How low can the lattice energy of rigid-ion Ce₂P₂O be, over all crystal structures?

Ions are modelled as classical hard spheres with central point charges: Ce⁴⁺ of radius 0.95 Å, P³⁻ of radius 2.1 Å and O²⁻ of radius 1.4 Å. Two ions that don't overlap have the energy Z_i Z_j/r, with r in Å, so the unit is e²/(4πε₀ Å), about 14.4 eV. The radii only define a model, which needn't reproduce a real compound. Bound E₀, the infimum of the Ewald energy per formula unit over all periodic arrangements with the composition Ce₂P₂O, at any density and with any cell.

Bounds are rounded outwards (lower ones down, upper ones up). Gaps come from the printed bounds.

Onsager spreads each charge over its ion's surface. By Newton's theorem no pair energy changes, and the total with the self-energies Z²/(2R) is a nonnegative field energy. So E₀ ≥ −(32/0.95 + 18/2.1 + 4/1.4)/2 ≈ −(33.6842 + 8.5714 + 2.8571)/2 ≥ −22.56. Shells of like sign may overlap, since that only lowers their repulsion. So the cations' shells can grow by δ if the anions' shrink by δ. The best δ solves 32/(0.95 + δ)² = 18/(2.1 − δ)² + 4/(1.4 − δ)², and δ = 0.58 gives E₀ ≥ −(32/1.53 + 18/1.52 + 4/0.82)/2 ≈ −(20.915 + 11.8421 + 4.878)/2 ≥ −18.82.

The contact distances are Ce–Ce 1.9, Ce–P 3.05, Ce–O 2.35, P–P 4.2, P–O 3.5, O–O 2.8, and the radius ratios are 0.45 and 0.68. Each structure type (or its antitype) below has its free parameters tuned within a range and is shrunk until ions touch. Only the nearest shells are listed.
type | P around Ce | O around Ce | touching, to 0.5% | volume (Å³) | E, at most
La₂O₂S (c/a = 1.65) | 3 at 3.05, 1 at 3.37 | 3 at 3.85, 3 at 6.49 | Ce–P, P–P | 203 | −13.99
The first is P-3m1 with a = 5.226 and c/a = 1.645, Ce at (1/3, 2/3, 0.278), P at (1/3, 2/3, 0.67), O at (0, 0, 0).
The La₂O₂S type lies 4.83 above the better smearing bound. No shells overlap in it, so all of that is field energy.

More generally, replace each pair energy by a smooth h_ij(r) that is no larger beyond contact. If the matrix of Fourier transforms ĥ_ij(k) is positive semidefinite, the sum of h over all pairs and self-pairs is a sum of squares over k, so E₀ ≥ −[2h_CeCe(0) + 2h_PP(0) + h_OO(0)]/2. A semidefinite program takes h_ij as a Gaussian-smoothed pair energy plus a polynomial in r² times a Gaussian, and interval arithmetic verifies it. Its dual is the relaxed optimum, a set of neighbour shells (uncertified, and counted only above 0.02 neighbours) that no crystal need have. Gaps are relative to the best lattice energy found.
method | P touching Ce | O touching Ce | h_CeCe(0), h_PP(0), h_OO(0) | lower bound | gap | seconds (per Gaussian width)
ionic radii | – | – | 16.842, 4.286, 2.857 | −22.56 | 61% | –
shifted radii | – | – | 10.458, 5.921, 4.878 | −18.82 | 35% | –
degree 3 | 5.96 | 3.01 | 8.483, 5.999, 5.256 | −17.11 | 22% | 1.1
degree 7 | 4.98 | 2.38 | 8.110, 5.894, 4.898 | −16.46 | 18% | 1.5
degree 15 | 4.83 | 2.34 | 8.073, 5.870, 4.883 | −16.39 | 17% | 2.7
degree 23 | 4.82 | 2.34 | 8.071, 5.870, 4.884 | −16.39 | 17% | 5.9
So −16.39 ≤ E₀ ≤ −13.99.

nearest shells | relaxed optimum | La₂O₂S type
Ce around Ce | 12.2 at 4.27, 1.15 at 5.65 | 3 at 4.87, 6 at 5.23
P around Ce | 4.82 at 3.05, 6.19 at 5.03 | 3 at 3.05, 1 at 3.37
O around Ce | 2.34 at 2.35, 4.41 at 4.26 | 3 at 3.85, 3 at 6.49
P around P | 4.9 at 4.20, 13.9 at 6.02 | 3 at 4.20, 6 at 5.23
O around P | 5.77 at 3.50, 1.87 at 5.27 | 3 at 4.14, 3 at 6.50
O around O | 2.58 at 2.80, 7.8 at 4.50 | 6 at 5.23, 2 at 8.60
Without the hard cores between like charges, the bound falls to −16.92, and the optimum has P–P pairs at 4.08, P–O pairs at 3.06 and O–O pairs at 2.08.